Temple's inequality for the quantum dimer model on a graph of eight sites and twelve bonds

The bonds ⟨ij⟩ are 1–2, 1–3, 2–4, 2–5, 3–4, 3–6, 3–7, 4–5, 5–6, 5–8, 6–7, 7–8. The states are the coverings of all sites by disjoint bonds. Each way of re-pairing two dimers has amplitude −t, and adds v to the energy of the covering that allows it. Enclose the lowest eigenvalue E₀ for
  (a) t = 2; v = 3
  (b) t = 1; v = −4

Bounds on energies and overlaps are rounded outwards (lower ones down, upper ones up). Percentages come from the rounded numbers as printed.

(a) No off-diagonal element is positive, so by Perron–Frobenius some ground state is nonnegative and has every symmetry. Up to the site permutation (1 8)(2 7)(3 5)(4 6), the amplitudes (with their weights) are ψ₁ on [1–2 3–4 5–6 7–8] (1), ψ₂ on [1–2 3–4 5–8 6–7] (2), ψ₃ on [1–2 3–6 4–5 7–8] (1), ψ₄ on [1–3 2–4 5–8 6–7] (1). The weight w counts the configurations that share an amplitude. H is symmetric for the squared norm Σ wψ², and ⟨H⟩ = Σ wψ(Hψ)/Σ wψ². On the amplitudes, H acts as
  (Hψ)₁ = 9ψ₁ − 4ψ₂ − 2ψ₃
  (Hψ)₂ = −2ψ₁ + 6ψ₂ − 2ψ₄
  (Hψ)₃ = −2ψ₁ + 3ψ₃
  (Hψ)₄ = −4ψ₂ + 6ψ₄

Delete row and column 1. What is left maps (2, 1, 3) to (6, 3, 10), so none of its levels is below the smallest entry-by-entry ratio of the second vector to the first (Barta). By interlacing, the second level of these equations is at least β = 3. Then ⟨(H − E₀)(H − β)⟩ ≥ 0 gives E₀ ≥ ⟨H⟩ − σ²/(β − ⟨H⟩), for a state of variance σ² with ⟨H⟩ < β (Temple), while E₀ ≤ ⟨H⟩.

ψ = (1, 1, 2, 1) has Hψ = (1, 2, 4, 2), and
  ⟨ψ|ψ⟩ = 1 + 2 + 4 + 1 = 8
  ⟨ψ|Hψ⟩ = 1 + 4 + 8 + 2 = 15
  ⟨Hψ|Hψ⟩ = 1 + 8 + 16 + 4 = 29
So ⟨H⟩ = 15/8 = 1.875 and σ² = 29/8 − (15/8)² ≈ 0.1094. In terms of the three sums, Temple's bound is (β⟨ψ|Hψ⟩ − ⟨Hψ|Hψ⟩)/(β⟨ψ|ψ⟩ − ⟨ψ|Hψ⟩), so E₀ ≥ [3·15 − 29]/[3·8 − 15] = 16/9 ≥ 1.7777.

ψ = (9, 8, 16, 8) has Hψ = (17, 14, 30, 16), and
  ⟨ψ|ψ⟩ = 81 + 128 + 256 + 64 = 529
  ⟨ψ|Hψ⟩ = 153 + 224 + 480 + 128 = 985
  ⟨Hψ|Hψ⟩ = 289 + 392 + 900 + 256 = 1837
So ⟨H⟩ = 985/529 ≤ 1.8621 and σ² = 1837/529 − (985/529)² ≈ 0.0055. Then E₀ ≥ [3·985 − 1837]/[3·529 − 985] = 13/7 ≥ 1.8571. This state's squared overlap with the ground state is at least (β − ⟨H⟩)/(β − E₀) (Eckart), and so by the lower bound at least 0.995.

Hence 1.8571 ≤ E₀ ≤ 1.8621, a gap of 0.44% of the trial energy's depth below the best unsymmetrized configuration (at 3). Numerically (uncertified) E₀ ≈ 1.86115, so the lower bound has 81% of the slack.

(b) Now
  (Hψ)₁ = −12ψ₁ − 2ψ₂ − ψ₃
  (Hψ)₂ = −ψ₁ − 8ψ₂ − ψ₄
  (Hψ)₃ = −ψ₁ − 4ψ₃
  (Hψ)₄ = −2ψ₂ − 8ψ₄

Delete row and column 1. What is left maps (2, 1, 3) to (−19, −4, −28), so β = −19/2.

ψ = (4, 1, 0, 0) has Hψ = (−50, −12, −4, −2), and
  ⟨ψ|ψ⟩ = 16 + 2 = 18
  ⟨ψ|Hψ⟩ = −200 − 24 = −224
  ⟨Hψ|Hψ⟩ = 2500 + 288 + 16 + 4 = 2808
So ⟨H⟩ = −224/18 = −112/9 ≤ −12.4444 and σ² = 2808/18 − (224/18)² ≈ 1.1358. Then E₀ ≥ [−(19/2)·(−224) − 2808]/[−(19/2)·18 + 224] = −680/53 ≥ −12.8302.

ψ = (8, 2, 1, 1) has Hψ = (−101, −25, −12, −12), and
  ⟨ψ|ψ⟩ = 64 + 8 + 1 + 1 = 74
  ⟨ψ|Hψ⟩ = −808 − 100 − 12 − 12 = −932
  ⟨Hψ|Hψ⟩ = 10201 + 1250 + 144 + 144 = 11739
So ⟨H⟩ = −932/74 = −466/37 ≤ −12.5945 and σ² = 11739/74 − (932/74)² ≈ 0.0113. Then E₀ ≥ [−(19/2)·(−932) − 11739]/[−(19/2)·74 + 932] = −2885/229 ≥ −12.5983. This state's squared overlap with the ground state is at least 0.998.

Hence −12.5983 ≤ E₀ ≤ −12.5945, a gap of 0.64% of the trial energy's depth below the best unsymmetrized configuration (at −12). Numerically E₀ ≈ −12.59688, so the upper bound has 63% of the slack.